A wire network of nine cells at flux 1/4 per square

· 1 2 · ·
3 4 5 6 7
8 8 5 9 ·

Equal digits mark the unit squares of one cell, and thin wires follow the cells' outlines. With f = 1/4 flux quanta per square, bound the lowest eigenvalue λ of (−i d/ds − a)², where a is the vector potential along a wire and junctions are Kirchhoff. In a superconductor, λ sets the Little–Parks shift of Tc.

Bounds are rounded outwards (lower ones down, upper ones up). Percentages come from the printed bounds.

From the picture's lower left corner, the junctions are at A(2, 3), B(1, 2), C(2, 2), D(3, 2), E(4, 2), F(0, 1), G(1, 1), H(2, 1), I(3, 1), J(4, 1), K(2, 0), L(3, 0). A ring of length P whose flux is δ from an integer costs at least (2πδ/P)². Share out each wire's kinetic energy among rings:

cells enclosed | wires | P | flux | level | share | share×level ≥
1 | AB AC BC | 4 | 1/4 | π²/64 | 1/10 | 0.015
2 | AC AD CD | 4 | 1/4 | π²/64 | 1/5 | 0.030
3 | BF BG FG | 4 | 1/4 | π²/64 | 2/5 | 0.061
5 | CD CH DI HK IL KL | 6 | 1/2 | π²/36 | 2/5 | 0.109
7 | EJ EJ′ | 4 | 1/4 | π²/64 | 2/5 | 0.061
8 | FG FK GH HK | 6 | 1/2 | π²/36 | 2/5 | 0.109
9 | IJ IL JL | 4 | 1/4 | π²/64 | 2/5 | 0.061
1, 2 | AB AD BC CD | 6 | 1/2 | π²/36 | 3/10 | 0.082
1, 4 | AB AC BG CH GH | 6 | 1/2 | π²/36 | 3/10 | 0.082
3, 4 | BC BF CH FG GH | 6 | 1/2 | π²/36 | 1/5 | 0.054
6, 7 | DE DI EJ′ IJ | 6 | 1/2 | π²/36 | 3/10 | 0.082
6, 9 | DE DI EJ IL JL | 6 | 1/2 | π²/36 | 1/5 | 0.054
1, 2, 3, 4, 8 | AB AD BF CD CH FK HK | 12 | 3/2 | π²/144 | 1/10 | 0.006
2, 4, 5, 6, 9 | AC AD BC BG DE EJ GH HK JL KL | 12 | 3/2 | π²/144 | 1/10 | 0.006
1, 2, 3, 4, 5, 6, 8, 9 | AB AD BF DE EJ FK JL KL | 14 | 5/2 | π²/196 | 1/5 | 0.010
2, 3, 4, 5, 6, 7, 8, 9 | AC AD BC BF DE EJ′ FK JL KL | 16 | 5/2 | π²/256 | 1/10 | 0.003

No wire's shares may exceed 1 in all, and each wire collects share×level from every ring through it. The phase θ is for later.

wire | cells beside it | ℓ | θ = 2πf∫x dy | share used | cost per probability
AB | 1 | 2 | −π/2 | 1 | 0.015 + 0.082 + 0.082 + 0.006 + 0.010 = 0.195
AC | 1, 2 | 1 | −π | 4/5 | 0.015 + 0.030 + 0.082 + 0.006 + 0.003 = 0.136
AD | 2 | 2 | −3π/2 | 1 | 0.030 + 0.082 + 0.006 + 0.006 + 0.010 + 0.003 = 0.137
BC | 1, 4 | 1 | 0 | 4/5 | 0.015 + 0.082 + 0.054 + 0.006 + 0.003 = 0.160
BF | 3 | 2 | 0 | 1 | 0.061 + 0.054 + 0.006 + 0.010 + 0.003 = 0.134
BG | 3, 4 | 1 | −π/2 | 4/5 | 0.061 + 0.082 + 0.006 = 0.149
CD | 2, 5 | 1 | 0 | 1 | 0.030 + 0.109 + 0.082 + 0.006 = 0.227
CH | 4, 5 | 1 | −π | 1 | 0.109 + 0.082 + 0.054 + 0.006 = 0.251
DE | 6 | 1 | 0 | 9/10 | 0.082 + 0.054 + 0.006 + 0.010 + 0.003 = 0.155
DI | 5, 6 | 1 | −3π/2 | 9/10 | 0.109 + 0.082 + 0.054 = 0.245
EJ | 6, 7 | 1 | −2π | 9/10 | 0.061 + 0.054 + 0.006 + 0.010 = 0.131
EJ′ | 7 | 3 | −5π/2 | 4/5 | 0.061 + 0.082 + 0.003 = 0.146
FG | 3, 8 | 1 | 0 | 1 | 0.061 + 0.109 + 0.054 = 0.224
FK | 8 | 3 | 0 | 4/5 | 0.109 + 0.006 + 0.010 + 0.003 = 0.128
GH | 4, 8 | 1 | 0 | 1 | 0.109 + 0.082 + 0.054 + 0.006 = 0.251
HK | 5, 8 | 1 | −π | 1 | 0.109 + 0.109 + 0.006 + 0.006 = 0.230
IJ | 6, 9 | 1 | 0 | 7/10 | 0.061 + 0.082 = 0.143
IL | 5, 9 | 1 | −3π/2 | 1 | 0.109 + 0.061 + 0.054 = 0.224
JL | 9 | 2 | −2π | 1 | 0.061 + 0.054 + 0.006 + 0.010 + 0.003 = 0.134
KL | 5 | 1 | 0 | 4/5 | 0.109 + 0.006 + 0.010 + 0.003 = 0.128

The cheapest wire bounds the whole, so λ ≥ 0.128, set by FK and KL. From above, London's trial state has constant modulus. If its phase winds (0, 0, 0, 0, 1, 0, 0, 1, 0) times around the cells, its loop currents 2πj obey Kirchhoff's equations, with lengths as resistances and winding − flux as the source:

4j₁ − j₂ − j₄ = −1/4
−j₁ + 4j₂ − j₅ = −1/4
4j₃ − j₄ − j₈ = −1/4
−j₁ − j₃ + 4j₄ − j₅ − j₈ = −1/4
−j₂ − j₄ + 6j₅ − j₆ − j₈ − j₉ = 1 − 1/2
−j₅ + 4j₆ − j₇ − j₉ = −1/4
−j₆ + 4j₇ = −1/4
−j₃ − j₄ − j₅ + 6j₈ = 1 − 1/2
−j₅ − j₆ + 4j₉ = −1/4

Thus j ≈ (−0.10129, −0.07770, −0.06529, −0.07745, 0.04048, −0.09268, −0.08567, 0.06629, −0.07555), and Σj×(right side) ≈ 0.1973. Times 4π², over the total length 28, this gives λ ≤ 0.2782. The windings (0, 0, 0, 0, 1, 0, 0, 0, 0) give the next-lowest value, 0.3793.

Solving on each wire gives an exact count. The levels below k² number Σ⌊kℓ/π⌋ plus the negative pivots of the Hermitian matrix with diagonal Σ cot kℓ and off-diagonals −Σexp(iθ)/sin kℓ.

Here every kℓ is below π, so only the pivots count.

k | pivots, A to L | count
0.4973 | 3.14, 4.53, 4.86, 4.79, 2.85, 2.18, 2.06, 3.06, 4.23, 1.64, 1.89, 0.0012 | 0
0.4974 | 3.14, 4.53, 4.86, 4.79, 2.84, 2.17, 2.06, 3.06, 4.23, 1.63, 1.89, −0.0027 | 1

The count gives 0.247307 ≤ λ ≤ 0.247407. The rings reach 52% of that upper bound, and London's exceeds it by 12%.

The three methods at this and other fields:

flux f | rings' bound, best shares | λ | London's bound | windings
1/20 | 0.0159 | 0.0298 to 0.0299 | 0.0304 | (0, 0, 0, 0, 0, 0, 0, 0, 0)
1/10 | 0.0478 | 0.103 to 0.104 | 0.122 | (0, 0, 0, 0, 0, 0, 0, 0, 0)
1/5 | 0.0898 | 0.213 to 0.214 | 0.247 | (0, 0, 0, 0, 1, 0, 0, 0, 0)
1/4 | 0.139 | 0.247307 to 0.247407 | 0.279 | (0, 0, 0, 0, 1, 0, 0, 1, 0)
3/10 | 0.108 | 0.273 to 0.274 | 0.360 | (0, 0, 0, 0, 1, 0, 0, 1, 0)
2/5 | 0.0730 | 0.259 to 0.260 | 0.440 | (1, 0, 0, 0, 1, 1, 0, 1, 0)
1/2 | 0.126 | 0.244 to 0.245 | 0.468 | (0, 1, 0, 1, 1, 1, 0, 1, 0)